Contact forces on a line: energy bounds for AAAAABB with masses 1 : 1

Particles on a continuous line, at zero total momentum, have H = Σpᵢ²/2mᵢ − Σgᵢⱼ δ(xᵢ − xⱼ), with ħ = 1, masses m_A = 1 and m_B = 1, and couplings g_AA = 2, g_AB = 1 and g_BB = 1. Like particles are bosons. Bound the bottom E of the spectrum of AAAAABB, and test its stability.

Bounds given as decimals are rounded outwards (lower ones down, upper ones up), and decimal values of ε down. Percentages come from the printed numbers.

Pairs. If the kinetic energy is shared out as Σaᵢⱼpᵢⱼ², with pᵢⱼ conjugate to xᵢ − xⱼ, each attractive pair contributes at least −g²/4a. With μ the reduced mass, the naive a = 1/(12μ) drops the pairs' overall motion, and Hall and Post's a = (mᵢ + mⱼ)/(2μΣm) does not. Their optimized version also mixes spectators' momenta into each pᵢⱼ (particles are numbered alphabetically). Percentages are gaps to the best upper bound, relative to its size.
The attractive pairs AA, AB and BB get a = (1/6, 1/6, 1/6) and E ≥ 10 × (−6) + 10 × (−3/2) − 3/2 = −153/2 (141%), or a = (2/7, 2/7, 2/7) and E ≥ 10 × (−7/2) + 10 × (−7/8) − 7/8 = −357/8 (41%). With p₁₂ = (p₁ − p₂)/2, p₁₆ = (p₁ − p₆)/2 + (1/7)(p₂ + p₃ + p₄ + p₅) + (3/28)p₇ and p₆₇ = (p₆ − p₇)/2, the shares can be a = (0.35765, 0.20748, 0.23516), rounded down, and E ≥ −41.08 (30%).

Orderings. Cut space into the orderings of the particles, and split each contact's g into shares y and y′ for the two orderings that meet there. In one ordering, give the particles numbers u that step up by y from left to right. Completing the squares |∂ᵢΨ + 2mᵢuᵢΨ|², with Σmu shifted to 0, absorbs those shares and leaves the energy ε = −2[Σmu² − (Σmu)²/Σm], so E ≥ min ε. One choice is y = g/2. Another is Barta's, 2mᵢuᵢ = −∂ᵢ ln ψ for ψ = exp(−Σκᵢⱼ|xᵢ − xⱼ|) with κ = μg, and then ε is ψ's local energy. Mirror images are counted together.
Here κ = 1 (AA), 1/2 (AB) and 1/2 (BB).
ordering | ε for y = g/2 | 2mu from ψ | its ε
AAAAABB | −293/7 | −5, −3, −1, 1, 3, 2, 3 | −29
AAAABAB | −227/7 | −5, −3, −1, 1, 1, 4, 3 | −31
AAAABBA | −227/7 | −5, −3, −1, 1, 1, 2, 5 | −33
AAABAAB | −213/7 | −5, −3, −1, 0, 2, 4, 3 | −32
AAABABA | −167/7 | −5, −3, −1, 0, 2, 2, 5 | −34
AAABBAA | −194/7 | −5, −3, −1, 0, 1, 3, 5 | −35
AABAAAB | −223/7 | −5, −3, −1, 0, 2, 4, 3 | −32
AABAABA | −173/7 | −5, −3, −1, 0, 2, 2, 5 | −34
AABABAA | −21 | −5, −3, −1, 0, 1, 3, 5 | −35
ABAAAAB | −257/7 | −5, −2, −2, 0, 2, 4, 3 | −31
ABAAABA | −29 | −5, −2, −2, 0, 2, 2, 5 | −33
BAAAAAB | −45 | −3, −4, −2, 0, 2, 4, 3 | −29
Halving is limited by BAAAAAB, where u = (0, 1/2, 3/2, 5/2, 7/2, 9/2, 5) and E ≥ −2[265/4 − (35/2)²/7] = −45 (42%). Barta's choice is limited by AAABBAA, and gives E ≥ −35 (10%).

Best shares. Maximizing min ε, with y + y′ ≥ g at each contact, is a convex problem, whose solution is rounded here. The last column compares its multipliers with the orderings' probabilities in the best one-term trial state, each rounded so that they add up to 1.
ordering | y | ε | probability
AAAAABB | 1, 1, 1, 1, −0.246, 0.5 | −31.73 | 0.134 / 0.142
AAAABAB | 1, 1, 1, 0.142, 1.246, −0.189 | −31.72 | 0.109 / 0.110
AAAABBA | 1, 1, 1, 0.106, 0.5, 1.189 | −31.72 | 0.079 / 0.074
AAABAAB | 1, 1, 0.527, 0.858, 1, −0.219 | −31.73 | 0.101 / 0.102
AAABABA | 1, 1, 0.495, 0.894, 0.173, 1.219 | −31.73 | 0.073 / 0.069
AAABBAA | 1, 1, 0.466, 0.5, 0.827, 1 | −31.73 | 0.067 / 0.062
AABAAAB | 1, 0.909, 0.473, 1, 1, −0.242 | −31.72 | 0.101 / 0.103
AABAABA | 1, 0.881, 0.505, 1, 0.144, 1.242 | −31.73 | 0.072 / 0.069
AABABAA | 1, 0.856, 0.534, 0.534, 0.856, 1 | −31.72 | 0.033 / 0.031
ABAAAAB | 1.288, 0.091, 1, 1, 1, −0.263 | −31.72 | 0.112 / 0.114
ABAAABA | 1.263, 0.119, 1, 1, 0.119, 1.263 | −31.71 | 0.040 / 0.039
BAAAAAB | −0.288, 1, 1, 1, 1, −0.288 | −31.73 | 0.079 / 0.085
So E ≥ −31.73, and with six decimals in y, E ≥ −31.720 (0.12%, 0.1 s).

Upper bounds. The state exp(−Σ c × gap between neighbours) is continuous if each rate c depends only on the two groups that the gap separates, and an ordering then has weight Π1/c, as does its mirror image.
Barta's ψ has c = 5 (A|AAAABB), 3 (B|AAAAAB), 8 (AA|AAABB), 7 (AB|AAAAB), 5 (BB|AAAAA), 9 (AAA|AABB), 9 (AAB|AAAB) and 8 (ABB|AAAA), and the weighted mean of its ε gives E ≤ −31.58. Rates (4.9, 3.3, 7.9, 7.1, 5.5, 9.1, 9, 8.3) give −31.666, and a sum of six such terms gives −31.682 (11 s).

Result. The same method bounds the fragments, whose energies are the break-up thresholds. For the whole cluster, −31.720 ≤ E ≤ −31.682. The thresholds obey E(AAAAAB) ≥ −25.076, E(AAAAA) + E(BB) ≥ −20.250, E(AAAABB) ≥ −17.892 and E(AAAAB) + E(AB) ≥ −13.546, and the rest are no lower than the last, so AAAAABB is stable by at least 6.6.